The saturation field of the Hubbard model with correlated hopping on the triangular tube

Spin-½ electrons move on an infinite one-dimensional lattice with sites A, B and C in each cell. Each cell's bonds, with the far end's cell offset in brackets, are of two types:
  α (legs): A–A(1), B–B(1), C–C(1), with t = 1, κ = 0.6
  β (rungs): A–B, A–C, B–C, with t = 2, κ = 1.2
Each site has four bonds.

  H = Σ_bonds [−t T_ij + κ(X_ij + X_ji)] + Σ_sites U d_i,

with T_ij = Σ_σ (c†_iσ c_jσ + h.c.), n_i = n_i↑ + n_i↓, d_i = n_i↑ n_i↓ and X_ij = Σ_σ (c†_iσ c_jσ + h.c.) n_i,−σ. Here U = 10. There is n = 1 electron per site. A field adds −ω times the total Sᶻ. What is the least ω = ω_c at which the state with all spins up is a ground state?

Bounds are rounded outwards (lower ones down, upper ones up), and Lanczos's values of Δ up. Percentages come from the printed bounds.

A lower bound on ω_c. The polarized state cannot hop, and is an eigenstate of H with energy 0 per site. If one flipped spin changes H by Δ, a dilute gas of them wins for ω < −Δ. Apply −S⁻_A + 3 S⁻_B − 2 S⁻_C, summed over the cells R with phase exp(ikR) at k = π. Lanczos's recursion from this state has the diagonal elements 0, 10.9, 14057/1286, ≈11.509, ≈10.136 and squared couplings 5.12, 6.43, ≈3.6581, ≈4.2457. Numbers marked ≈ are rounded from exact fractions, which the later steps use. Two vectors give Δ = 5.45 − √(29.7025 + 5.12) ≤ −0.4510, and further ones −0.4736, −0.4742 and −0.4743.
A larger basis has every configuration, up to translation, that H reaches in a few steps from a flip within one site. With 159 of them, the lowest Δ is about −0.347 at k = 0, −0.356 at π/6, −0.380 at π/3, −0.412 at π/2, −0.443 at 2π/3, −0.466 at 5π/6 and −0.474 at π. At k = π the proved bounds are:
steps | configurations | ω_c is at least
1 | 15 | 0.4577
2 | 33 | 0.4740
3 | 51 | 0.4743
Going on to 213 configurations adds nothing at this precision.
The flip can also fall apart. A hole at k = π changes H by at most −4.0000, and a distant down electron at k = π by at most 9.2000, which together prove nothing.

An upper bound. Spread the terms of one cell of H − ωSᶻ − μ Σ n_i over equivalent places in a cluster operator h, or in several (I, II, …). The whole is then a positive sum of symmetric copies of these, so if all spins up is lowest in each, it is an exact ground state. The table has the least ω for which this was proved, with each type of term's total shared equally and with the shares optimized. In equal sharing, each of several clusters counts once for every symmetric copy that it has per cell. All sites are equivalent. Sites are named by position, so B1 is site B of cell 1.
row | sites | bonds | equal weights | optimized | excess over 0.4743 | seconds
(a) | A0 B0; A0 A1 | 1β; 1α | 3.122 | 1.932 | 307% | <0.1
(b) | A0 B0 A1 | 1α 1β | 2.108 | 1.327 | 180% | 0.1
(c) | A0 B0 C0 A1 | 1α 3β | 1.224 | 0.720 | 52% | 0.3
(d) | A0 B0 C0 A1 B1 | 2α 4β | 0.869 | 0.647 | 36% | 0.4
(e) | A0 A1 B1 C1 A2 | 2α 3β | 1.225 | 0.579 | 22% | 0.6
(f) | A0 B0 C0 A1 B1 C1 | 3α 6β | 0.604 | 0.604 | 27% | 0.6
(g) | A0 B0 A1 B1 C1 A2 | 3α 4β | 1.004 | 0.554 | 17% | 2
(h) | A0 B0 C0 A1 B1 C1 A2 | 4α 6β | 0.708 | 0.529 | 12% | 6
(i) | A0 B0 A1 B1 C1 A2 B2 | 4α 5β | 0.913 | 0.521 | 9.8% | 5

Row (a), with sites numbered from 1 as listed, has bonds β 12 in I and α 12 in II. At ω = 1.94 and μ = 7.185, take
  h on I = −6 T_12 + 7.2(X_12 + X_21)/2 + 20(d_1 + d_2)/2 − 11.884(n_1 + n_2)/2 − 3.876(Sᶻ_1 + Sᶻ_2)/2.
  h on II = −3 T_12 + 3.6(X_12 + X_21)/2 + 10(d_1 + d_2)/2 − 9.671(n_1 + n_2)/2 − 1.944(Sᶻ_1 + Sᶻ_2)/2.
All spins up has −13.822 and −10.643. With Sᶻ lower by ½, 1, 3/2, … the lowest levels exceed that by about 0.91, 0.007, 2.85, 3.88 on I; 0.05, 0.006, 1.02, 1.94 on II. So ω_c ≤ 1.94. The table's 1.932 has a separate certificate, not shown, with less rounded coefficients.

Row (b) has bonds α 13, β 12. At ω = 1.33 and μ = 8.6, take
  h = −3 T_13 − 6 T_12 + 2.388 X_13 + 1.212 X_31 + 4.586 X_12 + 2.614 X_21 + 23.86 d_1 + 5.954 d_2 + 0.186 d_3 − 21.101 n_1 − 4.364 n_2 − 0.335 n_3 − 1.993 Sᶻ_1 − 1.466 Sᶻ_2 − 0.531 Sᶻ_3.
All spins up has −27.795. The levels exceed that by about 0.002, 0.003, 0.16, 0.59, 3.33, 3.99. So ω_c ≤ 1.33. The table's 1.327 has a separate certificate.

Row (d) has bonds α 14 25, β 12 13 23 45. At ω = 0.65 and μ = 7.449, take
  h = −3(T_14 + T_25)/2 − 2.289 T_12 − 3.81(T_13 + T_23)/2 + 0.099 T_45 + 2.176(X_14 + X_25)/2 + 1.424(X_41 + X_52)/2 + 2.601(X_12 + X_21)/2 + 2.71(X_13 + X_23)/2 + 2.129(X_31 + X_32)/2 − 0.24(X_45 + X_54)/2 + 26.889(d_1 + d_2)/2 + 2.189 d_3 + 0.922(d_4 + d_5)/2 − 19.858(n_1 + n_2)/2 − 1.682 n_3 − 0.807(n_4 + n_5)/2 − 1.185(Sᶻ_1 + Sᶻ_2)/2 − 0.315 Sᶻ_3 − 0.45(Sᶻ_4 + Sᶻ_5)/2.
All spins up has −23.322. The levels exceed that by about 0.002, 0.002, 0.003, 0.02, 0.07, 0.20, 0.62, 0.87, 1.72, 1.95. So ω_c ≤ 0.65. The table's 0.647 has a separate certificate.

Row (e) has bonds α 12 25, β 23 24 34. At ω = 0.58 and μ = 7.558, take
  h = −3(T_12 + T_25)/2 − 4.337(T_23 + T_24)/2 − 1.663 T_34 + 1.446(X_12 + X_52)/2 + 2.154(X_21 + X_25)/2 + 2.963(X_23 + X_24)/2 + 1.885(X_32 + X_42)/2 + 2.352(X_34 + X_43)/2 + 1.297(d_1 + d_5)/2 + 21.893 d_2 + 6.81(d_3 + d_4)/2 − 1.121(n_1 + n_5)/2 − 16.661 n_2 − 4.892(n_3 + n_4)/2 − 0.293(Sᶻ_1 + Sᶻ_5)/2 − 0.743 Sᶻ_2 − 0.704(Sᶻ_3 + Sᶻ_4)/2.
All spins up has −23.544. The levels exceed that by about 0.13, 0.0009, 0.003, 0.002, 0.11, 0.09, 0.50, 0.53, 1.72, 1.74. So ω_c ≤ 0.58. The table's 0.579 has a separate certificate.

Row (i) is best, and equal weights reach only 0.604. Result: 0.4743 ≤ ω_c ≤ 0.521. So no larger complex can lie more than 0.0467 per flip below the best of the trial states. The upper bound comes from row (i), by a separate certificate that is not shown.